A dilute three-dimensional Bose gas with a hard core and three repulsive steps

Spinless bosons fill space, with ħ = mass = 1 and a pair potential v(r) that is infinite for r < 0.4, 36 up to r = 0.8, 16 up to r = 0.9, 9 up to r = 1 and 0 beyond. We bound the ground-state energy per particle, e, in the thermodynamic limit, at the densities n = 0.0005, n = 5×10⁻⁸, n = 10⁻⁹ and n = 2×10⁻¹⁵.

Bounds on e are rounded outwards (lower ones down, upper ones up), and the gaps between them come from the printed numbers. Each k² is rounded down.

Solve ∇²f = vf outwards, with sinh(κr)/r and cosh(κr)/r, κ = √v: κ = 6 gives f′/f = 4.850 at r = 0.8, κ = 4 gives f′/f = 3.713 at r = 0.9 and κ = 3 gives f′/f = 2.880 at r = 1. Matching 1 − a/r gives the scattering length a = 2.880/3.88 = 0.7423. Energies marked * are in units of the dilute limit, 2πna.

Dyson's lemma. If −∇²f + vf = k²f has f > 0 and f′ ≥ 0 up to R, then integrating along rays in the other particles' Voronoi cells gives H ≥ k²X/2, where X counts the particles with a neighbour within R. The others form a packing, so their share is at most √2/(nR³) (Hales), and e ≥ k²(1 − share)/2.

From above, take such an f with f′(b) just above 0, scaled to 1 from b on. Its product over pairs has e = (n/2)∫g(v − ½∇²ln f) (Jackson–Feenberg). The bracket is nonnegative, and as f ≤ 1 the pair distribution obeys g ≤ f²/(1 − h)², with h = n∫(1 − f²). So e ≤ e₂/(1 − h)², where e₂ = (n/2)∫(f′² + vf²).

Quantity | n = 0.0005 | n = 5×10⁻⁸ | n = 10⁻⁹ | n = 2×10⁻¹⁵
na³ | 0.000205 | 2.05×10⁻⁸ | 4.09×10⁻¹⁰ | 8.18×10⁻¹⁶
R | 17 | 370 | 1300 | 120000
k² | 0.000491 | 4.41×10⁻⁸ | 1.01×10⁻⁹ | 1.28×10⁻¹⁵
packed share | 0.576 | 0.558 | 0.644 | 0.409
e* ≥ | 0.0446 | 0.0417 | 0.0385 | 0.0405
b | 6 | 150 | 500 | 40000
h | 0.0359 | 0.00211 | 0.000468 | 5.98×10⁻⁶
e₂* | 1.1696 | 1.0060 | 1.0018 | 1.0000
e* ≤ | 1.2584 | 1.0103 | 1.0028 | 1.0001

Cells (Lieb–Yngvason). In Neumann cells of side ℓ, keep a share η of the kinetic energy, with gap Δ = ηπ²/(2ℓ²), and turn the rest into UX, with U = (1 − η)k²/2. In the constant state |0⟩ of p particles, let q be the chance that a pair is within R, and q₀ ≤ 1 its value without walls. Then ⟨X⟩ ≥ x = p(q/q₀)(1 − (1 − q₀)^(p−1)), and counting pairs gives ⟨X²⟩/⟨X⟩ ≤ w = min(p, p(p − 1)q[2 + (p − 2)(4q₀ + (p − 3)q)]/x). Since X ≥ X|0⟩⟨0|X/⟨X⟩, the cell's energy Eₚ is at least the smaller root of E² − (Δ + Uw)E + ΔUx, and E₁ = 0. If Eₚ ≥ μp − c up to a p at which Eₚ ≥ μp, superadditivity extends that to all p, and e ≥ μ − c/(nℓ³). The tables show a few p, and their x, w and Eₚ* use unrounded inputs.

n = 0.0005: ℓ = 16, R = 6.5, k² = 0.0101 and η = 0.53 give Δ* = 4.38, U* = 1.02 and q = 0.1694. Take μ* = 0.2401.
p | 2 | 4 | 6
x | 0.3389 | 1.516 | 2.924
w | 2.000 | 4.000 | 6.000
Eₚ* | 0.2448 | 0.8943 | 1.441
Eₚ* − μ*p | −0.2354 | −0.0661 | 0.0004
The worst of all p ≤ 6 is p = 1, so e* ≥ 0.2401 − 0.2401/2.048, which certifies 0.122.

n = 5×10⁻⁸: ℓ = 430, R = 110, k² = 0.00000169 and η = 0.24 give Δ* = 27.5, U* = 2.75 and q = 0.05165. Take μ* = 0.5961.
p | 2 | 3 | 10 | 17
x | 0.1033 | 0.2990 | 3.537 | 8.609
w | 2.000 | 2.363 | 9.379 | 17.00
Eₚ* | 0.2387 | 0.6793 | 5.611 | 10.15
Eₚ* − μ*p | −0.9535 | −1.109 | −0.35 | 0.0163
The worst of all p ≤ 17 is p = 3, so e* ≥ 0.5961 − 1.109/3.97535, which certifies 0.317.

n = 10⁻⁹: ℓ = 2000, R = 330, k² = 6.22×10⁻⁸ and η = 0.22 give Δ* = 58.2, U* = 5.20 and q = 0.01552. Take μ* = 0.8319.
p | 2 | 3 | 7 | 15 | 22
x | 0.03103 | 0.09222 | 0.6218 | 2.888 | 5.968
w | 2.000 | 2.095 | 2.816 | 6.091 | 11.29
Eₚ* | 0.1372 | 0.4064 | 2.682 | 11.10 | 18.32
Eₚ* − μ*p | −1.5266 | −2.0893 | −3.1413 | −1.3785 | 0.0182
The worst of all p ≤ 22 is p = 7, so e* ≥ 0.8319 − 3.1413/8, which certifies 0.439.

n = 2×10⁻¹⁵: ℓ = 270000, R = 19000, k² = 3.24×10⁻¹³ and η = 0.068 give Δ* = 493, U* = 16.2 and q = 0.001347. Take μ* = 1.490.
p | 2 | 19 | 39 | 86 | 133
x | 0.002694 | 0.4550 | 1.943 | 9.266 | 21.52
w | 2.000 | 2.496 | 4.119 | 12.62 | 28.24
Eₚ* | 0.04092 | 6.896 | 29.23 | 130.4 | 242.9
Eₚ* − μ*p | −2.93908 | −21.414 | −28.88 | 2.26 | 44.73
The worst of all p ≤ 133 is p = 39, so e* ≥ 1.490 − 28.88/39.366, which certifies 0.756.

Result | n = 0.0005 | n = 5×10⁻⁸ | n = 10⁻⁹ | n = 2×10⁻¹⁵
e* ≥, cells reoptimized for Temple's Ux(Δ − Uw)/(Δ − Ux) | 0.0697 | 0.281 | 0.414 | 0.753
best gap/upper bound | 90% | 69% | 56% | 24%